A particle in a polyiamond of 38 triangles

·· ·· ▲A ▼B ▲C ▼D ▲E ▼F ▲G ··
·· ▲H ▼I ▲J ▼K ▲L ▼M ▲N ▼O ··
▲P ▼Q ▲R ▼S ▲T ▼U ▲V ▼W ▲X ··
▼Y ·· ▼Z ▲a ▼b ▲c ▼d ▲e ▼f ▲g
·· ·· ·· ▼h ·· ▼i ▲j ▼k ▲l ··

These equilateral triangles of side 1 are joined along their common edges. Bound the lowest eigenvalue λ₁ of the continuum −∇² with hard walls. How much must be known about the higher levels?

Bounds are rounded outwards (lower ones down, upper ones up), and the tabulated levels μ are rounded down and Ritz values up. Gaps come from the printed bounds.

The area is 19√3/2, so Faber–Krahn gives λ₁ ≥ 1.104. Along the three lattice directions, chord lengths ℓ are at most (5, 5, 5) in T and U; (5, 5, 4) in L, S, V and b; (5, 4, 4) in A, B, C, E, I, J, K, M, W, c and d. Each chord costs at least π²/ℓ², |∇ψ|² is 2/3 of the three squared derivatives' sum, and no triangle, listed or not, has a smaller Σ1/ℓ² than the first, so λ₁ ≥ (2π²/3)(1/25 + 1/25 + 1/25) ≥ 0.7895.

Crouzeix–Raviart functions are linear on each triangle and match only at edge midpoints. Their lowest level μ obeys μu = 16u − 4s, where s sums u over the other edges of an edge's two triangles. By Collatz–Wielandt, the largest s/u for any positive u on the 47 inner edges bounds μ from below:

edge | u | s | s/u ≤
AB | 16 | 28 + 29 = 57 | 3.563
AI | 28 | 16 + 29 + 56 = 101 | 3.608
BC | 29 | 16 + 32 + 59 = 107 | 3.690
CD | 32 | 29 + 59 + 30 = 118 | 3.688
CK | 59 | 29 + 32 + 74 + 83 = 218 | 3.695
DE | 30 | 32 + 26 + 53 = 111 | 3.700
EF | 26 | 30 + 53 + 11 = 94 | 3.616
EM | 53 | 30 + 26 + 79 + 61 = 196 | 3.699
FG | 11 | 26 + 13 = 39 | 3.546
GO | 13 | 11 + 36 = 47 | 3.616
HI | 29 | 28 + 23 + 56 = 107 | 3.690
HQ | 23 | 29 + 18 + 38 = 85 | 3.696
IJ | 56 | 28 + 29 + 74 + 76 = 207 | 3.697
JK | 74 | 59 + 56 + 76 + 83 = 274 | 3.703
JS | 76 | 56 + 74 + 64 + 86 = 280 | 3.685
KL | 83 | 59 + 74 + 79 + 95 = 307 | 3.699
LM | 79 | 53 + 83 + 95 + 61 = 292 | 3.697
LU | 95 | 83 + 79 + 96 + 93 = 351 | 3.695
MN | 61 | 53 + 79 + 36 + 58 = 226 | 3.705
NO | 36 | 13 + 61 + 58 = 132 | 3.667
NW | 58 | 61 + 36 + 74 + 43 = 214 | 3.690
PQ | 18 | 23 + 5 + 38 = 66 | 3.667
PY | 5 | 18 | 3.600
QR | 38 | 23 + 18 + 64 + 36 = 141 | 3.711
RS | 64 | 76 + 38 + 36 + 86 = 236 | 3.688
RZ | 36 | 38 + 64 + 31 = 133 | 3.695
ST | 86 | 76 + 64 + 96 + 82 = 318 | 3.698
TU | 96 | 95 + 86 + 82 + 93 = 356 | 3.709
Tb | 82 | 86 + 96 + 55 + 67 = 304 | 3.708
UV | 93 | 95 + 96 + 74 + 80 = 345 | 3.710
VW | 74 | 58 + 93 + 80 + 43 = 274 | 3.703
Vd | 80 | 93 + 74 + 67 + 60 = 294 | 3.675
WX | 43 | 58 + 74 + 27 = 159 | 3.698
Xf | 27 | 43 + 38 + 18 = 99 | 3.667
Za | 31 | 36 + 55 + 24 = 115 | 3.710
ab | 55 | 82 + 31 + 24 + 67 = 204 | 3.710
ah | 24 | 31 + 55 = 86 | 3.584
bc | 67 | 82 + 55 + 67 + 41 = 245 | 3.657
cd | 67 | 80 + 67 + 41 + 60 = 248 | 3.702
ci | 41 | 67 + 67 + 17 = 151 | 3.683
de | 60 | 80 + 67 + 38 + 36 = 221 | 3.684
ef | 38 | 27 + 60 + 36 + 18 = 141 | 3.711
ek | 36 | 60 + 38 + 19 + 15 = 132 | 3.667
fg | 18 | 27 + 38 = 65 | 3.612
ij | 17 | 41 + 19 = 60 | 3.530
jk | 19 | 36 + 17 + 15 = 68 | 3.579
kl | 15 | 36 + 19 = 55 | 3.667

So μ ≥ 16 − 4×141/38 = 22/19, from QR and ef. Liu's bound 1/λ₁ ≤ 1/μ + (0.1893h)² allows for what such functions miss on triangles of side h. With h = 1 it gives λ₁ ≥ 1.111. From above, take a continuous piecewise linear ψ with these values on the lattice with h = 1/2, where dots lie on the wall:

             ·   ·   ·   ·   ·   ·   ·
           ·   4   6   7   6   5   3   ·
         ·   6  10  12  13  11   7   3   ·
       ·   6  11  15  17  16  12   6   ·
     ·   4  10  15  19  19  16  10   ·
   ·   2   6  12  17  19  18  14   7   ·
 ·   0   ·   6  11  15  16  14  10   4   ·
   ·   ·   ·   5   8  10  11  10   6   2   ·
     ·       ·   2   ·   6   7   5   ·   ·   ·
               ·   ·   ·   3   3   1   ·
                 ·       ·   ·   ·   ·   ·

With Σψ² = 6261 and Σψψ′ = 17165 over neighbouring pairs, λ₁ ≤ 32(18783 − 17165)/(18783 + 17165) ≤ 1.441. On finer meshes, the same two methods give:

h | edges | μ | lower | upper | gap/upper | time
1/2 | 208 | 1.3063 | 1.291 | 1.431 | 9.8% | 10 ms
1/4 | 872 | 1.337 | 1.333 | 1.383 | 3.6% | 20 ms
1/8 | 3568 | 1.3491 | 1.348 | 1.367 | 1.4% | 50 ms
1/16 | 14432 | 1.3539 | 1.3536 | 1.3610 | 0.54% | 0.8 s (also bounding λ₂ to λ₅)

The finest mesh also proves λ₂ ≥ ρ = 3.06. For a normalized trial state u of energy Λ < ρ and a field σ with div σ = −Λu, let η² = ∫|σ − ∇u|². Lehmann–Goerisch gives 1/λ₁ ≤ 1/Λ + ρη²/(Λ²(ρ − Λ)).

degree | triangles | η² | lower | upper Λ | gap/upper | time
2 | 152 | 0.013 | 1.343 | 1.367 | 1.8% | 20 ms
4 | 152 | 0.0033 | 1.3534 | 1.3594 | 0.44% | 30 ms
2 | 248, graded | 0.0018 | 1.3556 | 1.3589 | 0.24% | 20 ms
4 | 344, graded | 1.6×10⁻⁵ | 1.357281 | 1.357310 | 0.0021% | 50 ms

Keep degree 4 without grading, whose lowest Ritz values are 1.3594, 3.078, 3.535 and 5.299. With n states, ρ must bound level n + 1 and exceed the n-th of these.

n | source of ρ | ρ | λ₁ ≥ | gap/1.3594
1 | two equal discs (Krahn–Szegő) | 2.20 | 1.3507 | 0.64%
1 | h = 1/2 | 2.87 | 1.3530 | 0.47%
1 | h = 1/4 | 3.00 | 1.3533 | 0.45%
1 | h = 1/16 | 3.06 | 1.3534 | 0.44%
2 | h = 1/16 | 3.51 | 1.3539 | 0.40%
4 | h = 1/16 | 6.25 | 1.3551 | 0.32%